A particle in a polyomino of 13 squares with two partitions

· · · · A
B C D E F
G H I J ·
K L M · ·

A to M are unit squares. Walls of zero thickness stand between C and D and between I and J. Bound the lowest eigenvalue λ of the continuum −∇² in the lettered region, with ψ = 0 on its walls. Is the five-point finite-difference eigenvalue a bound here?

Bounds are rounded outwards (lower ones down, upper ones up). Gaps and percentages come from the printed bounds.

Enlarging the region lowers λ, so the enclosing 5×4 box gives λ ≥ π²(1/25 + 1/16) ≥ 1.011. Rounding it into a disc of the same area 13 also lowers it (Faber–Krahn), so λ ≥ 2.4048²π/13 ≥ 1.397. Along a wall-to-wall chord of length ℓ, the kinetic energy is at least π²/ℓ² per unit probability. Summed over the axis-parallel chords through a point, 1/ℓ² is 1/9 + 1/9 = 2/9 in D, G, H, I, K, L and M; 1/9 + 1/4 = 13/36 in B, C, E and F; 1/4 + 1 = 5/4 in A and J. So λ ≥ 2π²/9 ≥ 2.193.

The inscribed 2×3 rectangle BCGHKL gives λ ≤ 13π²/36 ≤ 3.565. A better trial state mixes the normalized ground states of two rectangles, each extended by zero: u₁ on BCGHKL (2×3, level 3.565) and u₂ on GHIKLM (3×2, level 3.565). Where they overlap, (∫uᵢuⱼ, ∫∇uᵢ·∇uⱼ) is (0.656, 1.44) for u₁u₂. These are rounded to the safe side, and ψ = u₁ + u₂ has ∫ψ² ≥ 3.312 and ∫|∇ψ|² ≤ 10.01, so λ ≤ 3.023.

Hersch's method gives each shared edge its own number p, and adds p∫ψ² over that edge to the energy on one side and −p∫ψ² on the other, which changes nothing in total. Each square then separates into intervals with these Robin coefficients at their ends (∞ at walls), and λ is at least the lowest square's level. The table gives each interval's two coefficients and its ground state, with rounded constants and coordinates measured within the square, and adds up the exact levels, each rounded down.

square | x ends: ground state | y ends: ground state | level ≥
A | (∞, ∞): sin(πx) | (−2.7, ∞): sinh(2.67(1−y)) | 9.869 − 7.153 = 2.716
B | (∞, −0.4): sin(1.26x) | (−0.7, ∞): sin(0.921(1−y)) | 1.598 + 0.847 = 2.445
C | (0.4, ∞): sin(1.79(1−x)) | (−1.2, ∞): sinh(0.790(1−y)) | 3.206 − 0.625 = 2.581
D | (∞, 1.8): sin(2.25x) | (−1.7, ∞): sinh(1.55(1−y)) | 5.046 − 2.418 = 2.628
E | (−1.8, 1.9): sinh(1.80(1−x) + 1.8) | (2.7, ∞): sin(2.41(1−y)) | −3.231 + 5.819 = 2.588
F | (−1.9, ∞): sinh(1.80(1−x)) | (∞, 2.7): sin(2.41y) | −3.236 + 5.819 = 2.583
G | (∞, −0.5): sin(1.17x) | (0.5, 0.7): cos(1.04y − 0.45) | 1.358 + 1.082 = 2.440
H | (0.5, 0.7): cos(1.04x − 0.45) | (0.5, 1.2): cos(1.19y − 0.40) | 1.082 + 1.412 = 2.494
I | (−0.7, ∞): sin(0.921(1−x)) | (0.5, 1.7): cos(1.29y − 0.37) | 0.847 + 1.666 = 2.513
J | (∞, ∞): sin(πx) | (∞, −2.7): sinh(2.67y) | 9.869 − 7.153 = 2.716
K | (∞, −0.6): sin(1.05x) | (∞, −0.5): sin(1.17y) | 1.108 + 1.358 = 2.466
L | (0.6, 0.6): cos(1.04x − 0.52) | (∞, −0.5): sin(1.17y) | 1.089 + 1.358 = 2.447
M | (−0.6, ∞): sin(1.05(1−x)) | (∞, −0.5): sin(1.17y) | 1.108 + 1.358 = 2.466

Hence λ ≥ 2.440, set by G. Subdividing tightens this. Each row below uses the optimal p on its grid for the lower bound, and Rayleigh–Ritz with piecewise biquadratic functions for the upper one. Graded parts grow as 1:3:5:… from both ends.

parts per side | numbers p | functions | lower | upper | gap/upper | time
1 | 15 | 31 | 2.485 | 2.711 | 8.3% | 7 ms
2 equal | 82 | 165 | 2.552 | 2.678 | 4.7% | 20 ms
4 equal | 372 | 745 | 2.595 | 2.663 | 2.6% | 40 ms
8 equal | 1576 | 3153 | 2.620 | 2.656 | 1.4% | 0.1 s
8 graded | 1576 | 3153 | 2.635 | 2.651 | 0.60% | 0.2 s
16 graded | 6480 | 12961 | 2.6441 | 2.6491 | 0.19% | 0.8 s

The certificate's 2.440 closes 54% of the gap between the chords' 2.193 and the upper bound 2.6491.

On a box, the five-point Laplacian always underestimates λ. On this region it gives, in floating point:

spacing | inner points | eigenvalue | verdict
1/2 | 31 | 2.7156 | too high
1/3 | 85 | 2.7139 | too high
1/4 | 165 | 2.7050 | too high
1/6 | 403 | 2.6910 | too high
1/8 | 745 | 2.6821 | too high
1/12 | 1741 | 2.6721 | too high
1/16 | 3153 | 2.6666 | too high
1/24 | 7225 | 2.6609 | too high

So it is not a lower bound here.